A rotor, row by row in Fourier space

(a) A particle on a ring has H = (p − 1/3)² + V on 2π-periodic functions, with p = −i d/dθ and V = −10 cos θ − 2 cos 2θ. Enclose its lowest energy E₀.
(b) As in (a), with V = −10 cos θ − 4 cos 2θ.

Bounds are rounded outwards (lower ones down, upper ones up). Gaps and percentages come from the rounded numbers as printed.

(a) On e^(inθ), H has the diagonal dₙ = (n − 1/3)², with −5 at distance 1 and −1 at distance 2. For weights wₙ > 0, 2|ab| ≤ ta² + b²/t with t = wₘ/wₙ on each link shows that H ≥ E if (dₙ − E)wₙ ≥ Σ|Hₙₘ|wₘ, summed over m ≠ n, in every row. Start from w = 1 and raise the weights to the least integers that work.

For E = −19/2 the weights are 2, 5, 10, 13, 12, 8, 4, 2 at n = −3, …, 4:
  n = −3: (371/18)·2 = 371/9 ≥ 5(1 + 5) + (1 + 10) = 41
  n = −2: (269/18)·5 = 1345/18 ≥ 5(2 + 10) + (1 + 13) = 74
  n = −1: (203/18)·10 = 1015/9 ≥ 5(5 + 13) + (2 + 12) = 104
  n = 0: (173/18)·13 = 2249/18 ≥ 5(10 + 12) + (5 + 8) = 123
  n = 1: (179/18)·12 = 358/3 ≥ 5(13 + 8) + (10 + 4) = 119
  n = 2: (221/18)·8 = 884/9 ≥ 5(12 + 4) + (13 + 2) = 95
  n = 3: (299/18)·4 = 598/9 ≥ 5(8 + 2) + (12 + 1) = 63
  n = 4: (413/18)·2 = 413/9 ≥ 5(4 + 1) + (8 + 1) = 34
Further out w = 1, the left side is at least 509/18 and the right at most 21. So E₀ ≥ −19/2 = −9.5.

For E = −37/4 the weights are 3, 7, 18, 35, 48, 45, 29, 14, 5, 2 at n = −4, …, 5:
  n = −4: (1009/36)·3 = 1009/12 ≥ 5(1 + 7) + (1 + 18) = 59
  n = −3: (733/36)·7 = 5131/36 ≥ 5(3 + 18) + (1 + 35) = 141
  n = −2: (529/36)·18 = 529/2 ≥ 5(7 + 35) + (3 + 48) = 261
  n = −1: (397/36)·35 = 13895/36 ≥ 5(18 + 48) + (7 + 45) = 382
  n = 0: (337/36)·48 = 1348/3 ≥ 5(35 + 45) + (18 + 29) = 447
  n = 1: (349/36)·45 = 1745/4 ≥ 5(48 + 29) + (35 + 14) = 434
  n = 2: (433/36)·29 = 12557/36 ≥ 5(45 + 14) + (48 + 5) = 348
  n = 3: (589/36)·14 = 4123/18 ≥ 5(29 + 5) + (45 + 2) = 217
  n = 4: (817/36)·5 = 4085/36 ≥ 5(14 + 2) + (29 + 1) = 110
  n = 5: (1117/36)·2 = 1117/18 ≥ 5(5 + 1) + (14 + 1) = 45
Further out w = 1, the left side is at least 1357/36 and the right at most 28. So E₀ ≥ −37/4 = −9.25.

The amplitudes 1, 2, 5, 10, 14, 13, 8, 4, 1 from n = −4 give E₀ ≤ [169/9 + 400/9 + 1225/9 + 1600/9 + 196/9 + 676/9 + 1600/9 + 1024/9 + 121/9 − 10(2 + 10 + 50 + 140 + 182 + 104 + 32 + 4) − 2(5 + 20 + 70 + 130 + 112 + 52 + 8)]/(1 + 4 + 25 + 100 + 196 + 169 + 64 + 16 + 1) = −5255/576 < −9.123.

So −9.250 ≤ E₀ ≤ −9.123, a gap of 4.5% of the zero-point energy (2.85). Numerically (uncertified) E₀ ≈ −9.1492. On the same scale the lower bounds −9.500 and −9.250 miss it by 12% and 3.5%, and the upper by 0.92%.

(b) On e^(inθ), H has the diagonal dₙ = (n − 1/3)², with −5 at distance 1 and −2 at distance 2.

For E = −11 the weights are 2, 4, 7, 11, 14, 13, 9, 5, 3 at n = −4, …, 4:
  n = −4: (268/9)·2 = 536/9 ≥ 5(1 + 4) + 2(1 + 7) = 41
  n = −3: (199/9)·4 = 796/9 ≥ 5(2 + 7) + 2(1 + 11) = 69
  n = −2: (148/9)·7 = 1036/9 ≥ 5(4 + 11) + 2(2 + 14) = 107
  n = −1: (115/9)·11 = 1265/9 ≥ 5(7 + 14) + 2(4 + 13) = 139
  n = 0: (100/9)·14 = 1400/9 ≥ 5(11 + 13) + 2(7 + 9) = 152
  n = 1: (103/9)·13 = 1339/9 ≥ 5(14 + 9) + 2(11 + 5) = 147
  n = 2: (124/9)·9 = 124 ≥ 5(13 + 5) + 2(14 + 3) = 124
  n = 3: (163/9)·5 = 815/9 ≥ 5(9 + 3) + 2(13 + 1) = 88
  n = 4: (220/9)·3 = 220/3 ≥ 5(5 + 1) + 2(9 + 1) = 50
Further out w = 1, the left side is at least 295/9 and the right at most 32. So E₀ ≥ −11.

For E = −32/3 the weights are 3, 8, 18, 32, 42, 40, 28, 15, 7, 3 at n = −4, …, 5:
  n = −4: (265/9)·3 = 265/3 ≥ 5(1 + 8) + 2(1 + 18) = 83
  n = −3: (196/9)·8 = 1568/9 ≥ 5(3 + 18) + 2(1 + 32) = 171
  n = −2: (145/9)·18 = 290 ≥ 5(8 + 32) + 2(3 + 42) = 290
  n = −1: (112/9)·32 = 3584/9 ≥ 5(18 + 42) + 2(8 + 40) = 396
  n = 0: (97/9)·42 = 1358/3 ≥ 5(32 + 40) + 2(18 + 28) = 452
  n = 1: (100/9)·40 = 4000/9 ≥ 5(42 + 28) + 2(32 + 15) = 444
  n = 2: (121/9)·28 = 3388/9 ≥ 5(40 + 15) + 2(42 + 7) = 373
  n = 3: (160/9)·15 = 800/3 ≥ 5(28 + 7) + 2(40 + 3) = 261
  n = 4: (217/9)·7 = 1519/9 ≥ 5(15 + 3) + 2(28 + 1) = 148
  n = 5: (292/9)·3 = 292/3 ≥ 5(7 + 1) + 2(15 + 1) = 72
Further out w = 1, the left side is at least 352/9 and the right at most 38. So E₀ ≥ −32/3 > −10.667.

The amplitudes 1, 3, 6, 11, 14, 13, 9, 5, 2, 1 from n = −4 give E₀ ≤ [169/9 + 100 + 196 + 1936/9 + 196/9 + 676/9 + 225 + 1600/9 + 484/9 + 196/9 − 10(3 + 18 + 66 + 154 + 182 + 117 + 45 + 10 + 2) − 4(6 + 33 + 84 + 143 + 126 + 65 + 18 + 5)]/(1 + 9 + 36 + 121 + 196 + 169 + 81 + 25 + 4 + 1) = −61064/5787 < −10.551.

So −10.667 ≤ E₀ ≤ −10.551, a gap of 3.4% of the zero-point energy (3.42). Numerically (uncertified) E₀ ≈ −10.5786. On the same scale the lower bounds −11.000 and −10.667 miss it by 12% and 2.6%, and the upper by 0.81%.